Using the spin of an open shell in a 2-RDM bound: 7 electrons in 6 orbitals of the vinoxy radical with its H4–C1–C2–O dihedral at 150°

The vinoxy radical (C₂H₃O, SMILES [CH2]C=O, with its heavy atoms numbered from the left), turned about its C1–C2 bond so that the dihedral H4–C1–C2–O is 150° (from 0°). Bond lengths in Å: C1–C2 1.41; C2–O 1.23. We keep 7 electrons in 6 atom-centred combinations of ROHF/def2-SVP orbitals of the doublet, and freeze the other 16. They are 1 = sp(C1→C2), 2 = sp(C2→C1), 3 = p(C2), 4 = p(O), 5 = p′(O), 6 = p(C1).

H = Σ h_pq E_pq + ½ Σ (pq|rs)(E_pq E_rs − δ_qr E_ps), where E_pq = a_p†a_q + b_p†b_q, and a and b annihilate up and down electrons. Our bounds are for this finite model, defined by these rounded integrals, with h_pq = h_qp, (pq|rs) = (qp|rs) = (rs|pq) and all others zero. Repulsion integrals under 2 were replaced by their mean field. All energies are in millihartree.
h11 = −2676, h22 = −3008, h33 = −2783, h44 = −3231, h55 = −3229, h66 = −2281, h12 = −572, h13 = −2, h14 = 1, h15 = −17, h16 = −24, h23 = 1, h24 = −3, h25 = 106, h26 = −24, h34 = −121, h35 = −3, h36 = −85, h46 = −9, h56 = 1
(11|11) = 822, (11|22) = 540, (11|33) = 399, (11|44) = 252, (11|55) = 257, (11|66) = 588, (22|22) = 850, (22|33) = 637, (22|44) = 351, (22|55) = 357, (22|66) = 388, (33|33) = 642, (33|44) = 374, (33|55) = 367, (33|66) = 317, (44|44) = 803, (44|55) = 710, (44|66) = 218, (55|55) = 775, (55|66) = 221, (66|66) = 566
(12|12) = 17, (13|13) = 3, (16|16) = 66, (23|23) = 71, (25|25) = 5, (26|26) = 4, (34|34) = 7, (35|35) = 2, (36|36) = 4, (45|45) = 39
(11|12) = 28, (11|16) = −2, (11|25) = 15, (11|26) = 2, (11|34) = −9, (11|46) = 7, (22|12) = 25, (22|15) = 5, (22|25) = 24, (22|26) = 3, (22|34) = −17, (33|15) = 4, (33|25) = 7, (33|26) = 2, (33|34) = −8, (33|36) = −10, (44|12) = −4, (44|15) = −9, (44|16) = 7, (44|25) = −2, (44|26) = 5, (44|34) = −11, (44|36) = −8, (44|46) = 7, (44|56) = 3, (55|12) = −4, (55|15) = −10, (55|16) = 8, (55|25) = −3, (55|26) = 5, (55|34) = −10, (55|36) = −7, (55|46) = 6, (55|56) = 4, (66|12) = 5, (66|15) = −2, (66|16) = −2, (66|25) = 8, (66|34) = −6, (66|36) = −4, (66|46) = 6, (66|56) = 2
(12|25) = 3, (12|36) = 5, (13|16) = 6, (13|23) = 3, (13|26) = 3, (16|23) = 18, (16|24) = −2, (16|25) = −2, (16|26) = 5, (23|24) = −7, (23|26) = 8, (23|35) = 3, (23|45) = −4, (25|34) = −4

How cheaply can we narrow the window on the energy E of the lowest doublet, and how much comes from its spin alone? The variational 2-RDM (two-electron reduced density matrix) lower bound, or bootstrap, is a semidefinite program. Its unknowns are the one- and two-body moments (expectation values), and it minimizes ⟨H⟩ under conditions that the true state meets. The moments that it finds, the minimizer, need not be those of any state. They can be taken real, and averaged over spin rotations. For an open shell, averaging over rotations makes the program smaller but the bound weaker. We start with the sum rules ⟨N⟩ = 7, ⟨E_pq N⟩ = 7⟨E_pq⟩ and ⟨S²⟩ = ¾, and with ⟨O†O⟩ ≥ 0 for every O that removes two electrons (the P condition), adds two (Q) or moves one (G). Our plan from the start is to take the state with Sz = S in place of the average over rotations. In the first step we compare that with some cheap conditions, and then we set a target for the gap. At each later step we try further conditions, going on to larger ones, up to a limit, if none gains much. We shortlist them by their results, and from that list keep the cheapest that meets the target, or else the cheapest that gains at least three quarters as much as the best.

For orbital 1, say, α1 = a1†a1, β1 = b1†b1, α1′ = 1 − α1, n1 = E11, m1 = 2 − n1, q1 = n1 − 1, and S1 is its spin. A configuration lists the number of electrons in each orbital. The upper bound comes from a trial state, here the lowest doublet eigenvector, at −13179.55. Its main configurations, with their weights rounded down, are 111121 30.8%, 110221 13.8%, 201121 12.0%, 021121 11.4%, 020221 5.7%, 200221 4.8%. Numbers are computed in floating point unless they are called proved. Proved bounds are rounded outwards. Unproved energies and gains can be off by 1 in their last digit, as we round them so that they add up. Working uses the printed numbers, an expectation value given without working uses the unrounded moments, and a 0 may be a small number rounded.

Step 1. P, Q and G give −13190.43, which leaves a gap of 10.88. We show a few of the moments, rounded, in units of 10⁻⁴. We mostly pick ones that differ a lot from the trial state's, or that a test below depends on.
moment | meaning | trial state | minimizer
q2m5 | excess electrons in sp(C2→C1) times holes in p′(O) | 212 | 239
S1·S2 | spin correlation of sp(C1→C2) and sp(C2→C1) | −4042 | −4131
S1·S6 | spin correlation of sp(C1→C2) and p(C1) | 219 | 409
S2·S6 | spin correlation of sp(C2→C1) and p(C1) | −221 | −395
S3·S6 | spin correlation of p(C2) and p(C1) | −1330 | −1497
E25 | an electron from p′(O) to sp(C2→C1) | −1900 | −1992
E63 | an electron from p(C2) to p(C1) | 4105 | 4272
Against the trial state, the minimizer changes the terms of H that move no electrons by −14.0. Among the others, it saves most on moving an electron from p(C2) to p(C1) (−4.0), then an electron from p′(O) to sp(C2→C1) (−2.4), then a pair from sp(C2→C1) to p(C2) (−1.4).

To find the numbered tests, we scan thousands of simple inequalities and equations at the minimizer, and pick a few that it breaks, favouring short ones with a large estimated gain.

Erdahl's T2 condition is ⟨O†O + OO†⟩ ≥ 0 for any sum O of products of a creator followed by two annihilators. The three-body terms cancel.
(1) This tests the amplitude for moving an electron from p′(O) to sp(C2→C1) with the T2 operators u = a6†a1a2, v = a6†a1a5 and w = b6†b1a2, writing (u,v) for ⟨u†v + vu†⟩.
(u,u) = ⟨α1α2α6′ + α1′α2′α6⟩ = ⟨α6 + α1α2 − α1α6 − α2α6⟩ = 4635 + 204 − 2438 − 2285 = 116
(v,v) = ⟨α1α5α6′ + α1′α5′α6⟩ = ⟨α1 − α1α5′ − α1α6 + α5′α6⟩ = 5158 − 241 − 2438 + 135 = 2614
(w,w) = ⟨β1α2β6′ + β1′α2′β6⟩ = ⟨β6 + β1α2 − β1β6 − α2β6⟩ = 4635 + 2958 − 2438 − 2548 = 2607
(u,v) = ⟨a2†a5α1 − a2†a5α6⟩ = −999 − (−465) = −534
(u,w) = ⟨a1†b6†b1a6⟩ = −273
(v,w) = 0
For O = 10u + 2v + w, (O,O) = 100(116) + 4(2614) + 2607 + 40(−534) + 20(−273) + 4(0) = −2157, which is impossible. The trial state gives 1647.

(2) X = α1 + α2 − α5′ takes integer values, so X(X − 1) ≥ 0.
⟨½X(X − 1)⟩ = ⟨α5′ + α1α2 − α1α5′ − α2α5′⟩ = 275 + 204 − 241 − 246 = −8, which is impossible. The trial state gives 6.7. Mixing in 8/14.7 ≈ 54% of the trial state would repair it, so alone it can close at most that much of the gap.

T1 is like T2, but for products of three annihilators. T2′ extends T2 by letting each of its two squares add its own single annihilators, on any of the same orbitals, to O. Three sets in braces give the orbitals for each of O's three factors. Doublet or quartet limits O to that spin. We can ask that a few orbitals have a positive reduced density matrix, with only the electron numbers and spins that the other orbitals can complete. Its higher moments are new unknowns, shared with any other condition on those orbitals.
A condition's cost is its number of Lagrange multipliers: one for an equation or inequality, and r(r + 1)/2 for each spin block with r rows, which makes 2034 for P, Q and G. Its least eigenvalue is that of its matrix at the current minimizer, in the moments' units, with a row for each distinct product of operators. Its gain is the rise in the bound when we add it and solve again. A density matrix has a row for each allowed state. Higher moments are chosen to make the least eigenvalue as large as possible, even where kept conditions share them.
Instead of averaging over rotations, we can take the member |ψ⟩ of the multiplet with Sz = S. Its up and down moments are then separate unknowns, the sum rules say that N↑ − 4, N↓ − 3 and S₊ = Σ a_p†b_p annihilate it, and each block has one change in Sz instead of one spin.
To search for good orbitals for a type of condition, we estimate the gains of many choices, solve with up to three of the most promising, and list the best. Other candidates may just take the orbitals of a numbered test. In all we solve with 10 conditions, and list 9.
condition | cost | least eigenvalue | gain
(2) alone | 1 | – | 0.11
(1) with any coefficients | 6 | −21 | 0.55
(2) for every choice of orbitals | 20 | – | 0.11
quartet T1 | 210 | −26 | 1.73
density matrices of {1,2,3}, {1,2,5}, {1,2,6} and {3,4,6} | 416 | −9.8 | 4.19
T2′ on {3,4,6}†{3,4}{3,6} | 423 | −111 | 1.31
quartet T2 on {2,3,4,6}†{1,3,4,6}{2,3,4,6} | 820 | −81 | 1.73
density matrix of {1,2,5,6} | 846 | −1.5 | 4.92
P, Q and G for Sz = S | 5772 | – | 6.92
Taking Sz = S gains most in this table, but we put a low cap on the others' cost. Adding all of T1 instead would gain 7.07 at a cost of 2695. As planned, we take Sz = S from now on, and the gap falls to 3.96. We set a target of 0.7.

Step 2.
moment | meaning | trial state | minimizer
α5 − β5 | spin density of p′(O) | 11 | 64
α6 − β6 | spin density of p(C1) | 8190 | 8125
S1·S2 | spin correlation of sp(C1→C2) and sp(C2→C1) | −4042 | −4113
S3·S6 | spin correlation of p(C2) and p(C1) | −1330 | −1411
E25 | an electron from p′(O) to sp(C2→C1) | −1900 | −1943

The negative eigenvalues of the whole T1 matrix, over spin orbitals, add up to −682 in those units, with most weight on products of the orbitals 124 (10%), 126 (6%), 123 (5%) and 134 (5%). Those of T2 add up to −3554, led by 3†12 (3%), 4†12 (2%), 1†12 (2%) and 2†12 (2%).

(3) This tests the amplitude for moving two electrons from p′(O) and p(C1) to sp(C1→C2) and p(C2) with the T2 operators u = a6†a1a2, v = a3†a2a5 and w = b6†b1a2.
(u,u) = ⟨α1α2α6′ + α1′α2′α6⟩ = ⟨α6 + α1α2 − α1α6 − α2α6⟩ = 33
(v,v) = ⟨α2α3′α5 + α2′α3α5′⟩ = ⟨α2 − α2α3 − α2α5′ + α3α5′⟩ = 3002
(w,w) = ⟨β1α2β6′ + β1′α2′β6⟩ = ⟨β6 + β1α2 − β1β6 − α2β6⟩ = 2785
(u,v) = ⟨a1†a3†a6a5⟩ = 295
(u,w) = ⟨a1†b6†b1a6⟩ = −185
(v,w) = ⟨−a3†b1†b6a5⟩ = −5
For O = 20u − 2v + w, (O,O) = 400(33) + 4(3002) + 2785 − 80(295) + 40(−185) − 4(−5) = −2987, which is impossible. The trial state gives 2621.

(4) In a doublet, the spins of sp(C1→C2) and p(O) are correlated equally along every axis, since S1·S4 − 3 S1z S4z has spin 2, which can't couple ½ to ½.
⟨S1·S4 − 3 S1z S4z⟩ = ⟨−½ α1α4 + ½ β1α4 + ½ α1β4 − a1†b4†b1a4 − ½ β1β4⟩ = −½(4112) + ½(3768) + ½(2575) − (−67) − ½(2523) = −79, which is impossible.

(5) This tests the amplitude for moving an electron from p′(O) to sp(C1→C2) with the T1 operators u = a1a2b6, v = a2a5b6 and w = b1a2a6.
(u,u) = ⟨α1α2β6 + α1′α2′β6′⟩ = ⟨1 − α1 − α2 − β6 + α1α2 + α1β6 + α2β6⟩ = 11
(v,v) = ⟨α2α5β6 + α2′α5′β6′⟩ = ⟨α5′ − α2α5′ + α2β6 − α5′β6⟩ = 319
(w,w) = ⟨β1α2α6 + β1′α2′α6′⟩ = ⟨1 − β1 − α2 − α6 + β1α2 + β1α6 + α2α6⟩ = 2740
(u,v) = ⟨a1†a5 − a1†a5α2 − a1†a5β6⟩ = −45
(u,w) = ⟨−a1†b6†b1a6⟩ = 185
(v,w) = ⟨a6†b1†b6a5⟩ = 36
For O = 13u + 2v − w, (O,O) = 169(11) + 4(319) + 2740 + 52(−45) − 26(185) − 4(36) = −1419, which is impossible. The trial state gives 902. So alone it can close at most 1419/2321 ≈ 61% of the gap.

Braces limit O to some orbitals. Spin-resolved P, Q and G count only the part of O|ψ⟩ whose spin equals its Sz = M ≥ 0. With O′ = [S₊, O] and O″ = [S₊, O′], its squared norm is ⟨O†O⟩ − ⟨O′†O′⟩/(2M + 2) + ⟨O″†O″⟩/(2(2M + 2)(2M + 3)). The quadrupole sum rules say that all two-body operators of spin 2 have zero expectation in a doublet.
We solve with 17 conditions, and list 12. From a long list like this one we also drop some at random, but never the best of all.
condition | cost | least eigenvalue | gain
(5) alone | 1 | – | 0.05
T1 on {2}{6}{1,5} | 48 | −8.6 | 0.08
quadrupole sum rules | 120 | – | 0.43
T2 on {3,6}†{2}{1,5} | 176 | −11 | 0.20
density matrix of {1,2,6} | 218 | – | 0.39
T2 on {3,4,6}†{2}{1,2,5} | 504 | −22 | 0.65
T1 on {1,2,3,6} | 620 | −14 | 0.27
spin-resolved Q | 786 | −17 | 0.14
spin-resolved P | 786 | −21 | 0.07
density matrices of {1,2,3}, {1,2,4}, {1,2,6} and {1,3,6} | 872 | – | 1.00
T2 on {1,3,4,6}†{1}{1,2,3,5} | 1796 | −25 | 0.96
spin-resolved G | 3294 | −39 | 0.65
We keep the density matrices of {1,2,3}, {1,2,4}, {1,2,6} and {1,3,6}, and the gap falls to 2.96.

Step 3.
moment | meaning | trial state | minimizer
α5 − β5 | spin density of p′(O) | 11 | 52
α6 − β6 | spin density of p(C1) | 8190 | 8130
S1·S6 | spin correlation of sp(C1→C2) and p(C1) | 219 | 255
S2·S3 | spin correlation of sp(C2→C1) and p(C2) | 134 | 169
E25 | an electron from p′(O) to sp(C2→C1) | −1900 | −1944

The negative eigenvalues of T1 add up to −492, led by 124 (11%), 125 (7%), 134 (6%) and 346 (6%). Those of T2 add up to −2285, led by 3†12 (4%), 1†12 (2%), 2†12 (2%) and 6†12 (2%).

(6) In a doublet, the spins of p(C2) and p(O) are correlated equally along every axis, since 3 S3z S4z − S3·S4 has spin 2, which can't couple ½ to ½.
⟨3 S3z S4z − S3·S4⟩ = ⟨½ α3α4 − ½ β3α4 − ½ α3β4 + a3†b4†b3a4 + ½ β3β4⟩ = ½(1285) − ½(4042) − ½(2389) + 2560 + ½(15) = −5.5, which is impossible.

We solve with 16 conditions, and list 11.
condition | cost | least eigenvalue | gain
quadrupole sum rules | 120 | – | 0.34
T2 on {3,4,6}†{1}{1,2,5} | 504 | −20 | 0.44
T1 on {1,2,5,6} | 620 | −8.9 | 0.14
spin-resolved Q | 786 | −6.6 | 0.07
spin-resolved P | 786 | −15 | 0.05
T2′ on {3,4,6}†{1}{1,2,5} | 1164 | −21 | 0.45
T2 on {1,3,4,6}†{1}{1,2,3,5} | 1796 | −21 | 0.55
T1 on {1,2,3,5,6} | 2660 | −12 | 0.55
spin-resolved G | 3294 | −23 | 0.39
T2′ on {1,2,5}†{3,6}{3,4,5,6} | 4272 | −29 | 0.49
T1 on {1,2,3,6}{1,2,3,6}{2,3,4,5,6} | 4964 | −25 | 1.45
We keep T1 on {1,2,3,6}{1,2,3,6}{2,3,4,5,6}, and the gap falls to 1.51.

Step 4.
moment | meaning | trial state | minimizer
α5 − β5 | spin density of p′(O) | 11 | 41
α6 − β6 | spin density of p(C1) | 8190 | 8155
S1·S3 | spin correlation of sp(C1→C2) and p(C2) | −141 | −183
S1·S4 | spin correlation of sp(C1→C2) and p(O) | 136 | 172
E25 | an electron from p′(O) to sp(C2→C1) | −1900 | −1937
Against the trial state, the minimizer changes the terms of H that move no electrons by −2.54. Among the others, it saves most on moving an electron from p′(O) to sp(C2→C1) (−1.01), then an electron from p′(O) to sp(C1→C2) (−0.31).

The negative eigenvalues of T1 add up to −80, led by 124 (20%), 123 (9%), 126 (5%) and 125 (4%). Those of T2 add up to −796, led by 3†12 (5%), 4†12 (4%), 1†12 (3%) and 2†12 (3%).

(7) X = α3 + α4 + β5′ + α6 − β1 − β2 − 1 takes integer values, so X(X − 1) ≥ 0.
⟨½X(X − 1)⟩ = ⟨1 + 2 β1 + 2 β2 − α3 − α4 − β5′ − α6 + β1β2 − β1α3 − β1α4 − β1β5′ − β1α6 − β2α3 − β2α4 − β2β5′ − β2α6 + α3α4 + α3β5′ + α3α6 + α4β5′ + α4α6 + β5′α6⟩ = −5, which is impossible. The trial state gives 4.4. So alone it can close at most 5/9.4 ≈ 53% of the gap.

(8) In a doublet, the spins of sp(C2→C1) and p(C1) are correlated equally along every axis, since 3 S2z S6z − S2·S6 has spin 2, which can't couple ½ to ½.
⟨3 S2z S6z − S2·S6⟩ = ⟨½ α2α6 − ½ β2α6 − ½ α2β6 + a2†b6†b2a6 + ½ β2β6⟩ = ½(4331) − ½(4657) − ½(328) + 151 + ½(315) = −18.5, which is impossible.

We solve with 16 conditions, and list 12.
condition | cost | least eigenvalue | gain
(7) alone | 1 | – | 0.01
quadrupole sum rules | 120 | – | 0.17
density matrix of {1,2,5} | 218 | – | 0.05
spin-resolved P | 786 | −0.87 | 0.00
spin-resolved Q | 786 | −3.6 | 0.03
T2 on {1,3,4,6}†{1}{1,2,3,5} | 1796 | −7.9 | 0.25
T1 on {1,2,3,4,5} | 2660 | −6.1 | 0.12
spin-resolved G | 3294 | −8.2 | 0.17
T2′ on {1,2,4,5}†{1,4}{2,5} | 3464 | −4.0 | 0.04
all of T1 | 8610 | −11 | 0.54
T2′ on {1,2,4,5} | 9912 | −9.9 | 0.26
T2 on {1,2,3,4,5}†{1,2,3,4}{1,2,3,4} | 13140 | −4.6 | 0.08
We keep all of T1, and the gap falls to 0.97.

Step 5. The unit is now 10⁻⁵.
moment | meaning | trial state | minimizer
α5 − β5 | spin density of p′(O) | 111 | 328
α6 − β6 | spin density of p(C1) | 81898 | 81570
S1·S3 | spin correlation of sp(C1→C2) and p(C2) | −1411 | −1707
S2·S3 | spin correlation of sp(C2→C1) and p(C2) | 1340 | 1598
E25 | an electron from p′(O) to sp(C2→C1) | −18998 | −19197

The negative eigenvalues of T2 add up to −4270, led by 3†12 (6%), 4†12 (3%), 1†12 (3%) and 2†12 (3%).

(9) In a doublet, the spins of p(C2) and p′(O) are correlated equally along every axis, since S3·S5 − 3 S3z S5z has spin 2, which can't couple ½ to ½.
⟨S3·S5 − 3 S3z S5z⟩ = ⟨½ α3α5′ − ½ β3α5′ − ½ α3β5′ − a3†b5†b3a5 + ½ β3β5′⟩ = ½(712) − ½(671) − ½(905) − (−17) + ½(735) = −47.5, which is impossible.

We solve with 9 conditions, and list 8.
condition | cost | least eigenvalue | gain
quadrupole sum rules | 120 | – | 0.11
density matrix of {1,2,5} | 218 | – | 0.05
spin-resolved Q | 786 | −35 | 0.03
spin-resolved P | 786 | −18 | 0.01
spin-resolved G | 3294 | −80 | 0.10
T2′ on {1,2,3,4,5}†{1,2,3}{1,2,5} | 13140 | −80 | 0.20
T2′ on {1,2,3,4,6}†{1,2,5}{1,2,3,4,5} | 28476 | −143 | 0.44
T2 on {1,3,4,5,6}†{1,2,5,6}{1,2,4,5,6} | 31620 | −69 | 0.27
We keep T2′ on {1,2,3,4,6}†{1,2,5}{1,2,3,4,5}, and the gap falls to 0.53.

That meets the target. All three spin-resolved conditions and the quadrupole sum rules, in place of our additions, would leave 2.87. Leaving out each addition in turn would lose 0.00, 0.00, 0.15 and 0.44. So all of T1, the costliest that the target can spare, could now be dropped, which would save 8610 and leave a gap of 0.68. For comparison, P, Q and G for Sz = S would leave 1.02 with all of T1 at a cost of 8610, or 0.04 with all of T2′ at a cost of 109632.

For the conditions that we kept, the Lagrange multipliers write H as a constant plus terms with nonnegative expectation values (a sum-of-squares certificate, too long to print). Rounding them and the trial state, checking in exact arithmetic and rounding the result outwards proves −13180.08 ≤ E ≤ −13179.54.
Evaluating the certificate in the trial state shows where the remaining gap is, rounded so as to add up: 0.01 in P, 0.05 in Q, 0.20 in G, 0.02 in the density matrices of {1,2,3}, {1,2,4}, {1,2,6} and {1,3,6}, 0.12 in all of T1 and 0.13 in T2′ on {1,2,3,4,6}†{1,2,5}{1,2,3,4,5}. The other condition has under 0.01.